A strict-correlation bound on the ground state of three electrons hopping on 9 sites in a row

A finite lattice model has three spin-polarized electrons, at most one per site. The sites are at A 0, B 1, C 2, D 3, E 4, F 5, G 6, H 7, J 8. The Coulomb pair energy 120/r is rounded to w = 120, 60, 40, 30, 24, 20, 17, 15 at distances r = 1, 2, 3, 4, 5, 6, 7, 8. An attraction −w to each of C and J (−170 on the site itself) gives the rounded site energies v = A −75, B −137, C −190, D −144, E −90, F −80, G −90, H −144, J −190. With n_i counting the particles on site i, the Hamiltonian is Ĥ = T + Σ v_i n_i + W, where W is the total repulsion and T hops with amplitude −t = −50 along the bonds AB, BC, CD, DE, EF, FG, GH, HJ. E₀ is its lowest eigenvalue.

Bounds are rounded outwards (lower ones down, upper ones up). Gaps come from the printed numbers.

The pair energies are
    B   C   D   E   F   G   H   J
A 120  60  40  30  24  20  17  15
B     120  60  40  30  24  20  17
C         120  60  40  30  24  20
D             120  60  40  30  24
E                 120  60  40  30
F                     120  60  40
G                         120  60
H                             120

Upper bounds. Without hopping, the best configuration (list of occupied sites) is BDJ, with repulsion 60 + 17 + 24 = 101 and site energy −471, so E₀ ≤ −370. A trial vector from diagonalizing 84 states gives E₀ ≤ −532.96, with ⟨n⟩ = A 0.12, B 0.45, C 0.48, D 0.35, E 0.31, F 0.20, G 0.10, H 0.28, J 0.71. Gaps are relative to the 162.96 that hopping gains.

Lower bounds. For any potential u, Ĥ = (T + Σ (v_i + u_i) n_i) + (W − Σ u_i n_i). The first part describes free fermions, and is at least the sum of its lowest filled levels, which are rounded down here. The second is classical, and is at least its minimum over the 84 configurations.
1. Take u = 0. The filled levels sum to −246.16 − 228.98 − 178.13 = −653.27. The classical minimum is 75, at AEJ. So E₀ ≥ −578.27 (gap 28%).
2. Take u = −v, which leaves bare hopping. The filled levels sum to −95.11 − 80.91 − 58.78 = −234.80. The classical minimum is 101 − 471 = −370, at BDJ. So E₀ ≥ −604.80 (gap 44%).
3. Take the mean field of the trial occupations, Σ_{j≠i} w_ij ⟨n_j⟩, rounded and shifted: u = (44, 47, 70, 84, 71, 67, 76, 71, 0). The filled levels sum to −210.24 − 179.16 − 113.38 = −502.78. The classical minimum is 87 − 199 = −112, at ADH. So E₀ ≥ −614.78 (gap 50%).
4. Maximize over u, which is Kohn–Sham theory with the strictly correlated functional, and round: u = (0, 23, 46, 33, 19, 9, 19, 24, 15). The filled levels sum to −211.14 − 208.84 − 158.12 = −578.10. The classical minimum is 87 − 57 = 30, at ADH (tied with BDH, BDJ, BEJ, CEJ, CFJ and CGJ). So E₀ ≥ −548.10 (gap 9.3%).

Before u is rounded, mixtures of the free ground states and of the classical minima share one density, A 0.09, B 0.39, C 0.51, D 0.36, E 0.27, F 0.22, G 0.15, H 0.32, J 0.68 (uncertified; rounding makes them total 2.99). The determinant of the filled levels is itself a trial state, with energy at most −528.8. The gap of 15.14 has two sources: the trial vector lies 3.03 above step 4's sum of levels and 12.11 above its classical minimum. Eight of the vector's likeliest configurations are
configuration | repulsion W | Σu | W − Σu above its minimum | probability
BDJ | 60 + 17 + 24 = 101 | 71 | 0 | 0.120
CEJ | 60 + 20 + 30 = 110 | 80 | 0 | 0.105
BEJ | 40 + 17 + 30 = 87 | 57 | 0 | 0.088
CFJ | 40 + 20 + 40 = 100 | 70 | 0 | 0.085
CDJ | 120 + 20 + 24 = 164 | 94 | 40 | 0.058
BDH | 60 + 20 + 30 = 110 | 80 | 0 | 0.055
BFJ | 30 + 17 + 40 = 87 | 47 | 10 | 0.047
CEH | 60 + 24 + 40 = 124 | 89 | 5 | 0.042

Changing the hopping, with u optimized anew and each gap relative to that hopping's gain:
t | E₀ ≥, with u = 0 | E₀ ≥, best u | E₀ ≤ | gap
2 | −449.3 | −372.60 | −371.03 | 152%
8 | −453.0 | −389.57 | −382.44 | 57%
20 | −474.7 | −430.60 | −418.31 | 25%
50 | −578.3 | −548.10 | −532.96 | 9.3%
80 | −706.1 | −677.03 | −661.11 | 5.5%
200 | −1254.7 | −1224.98 | −1206.33 | 2.2%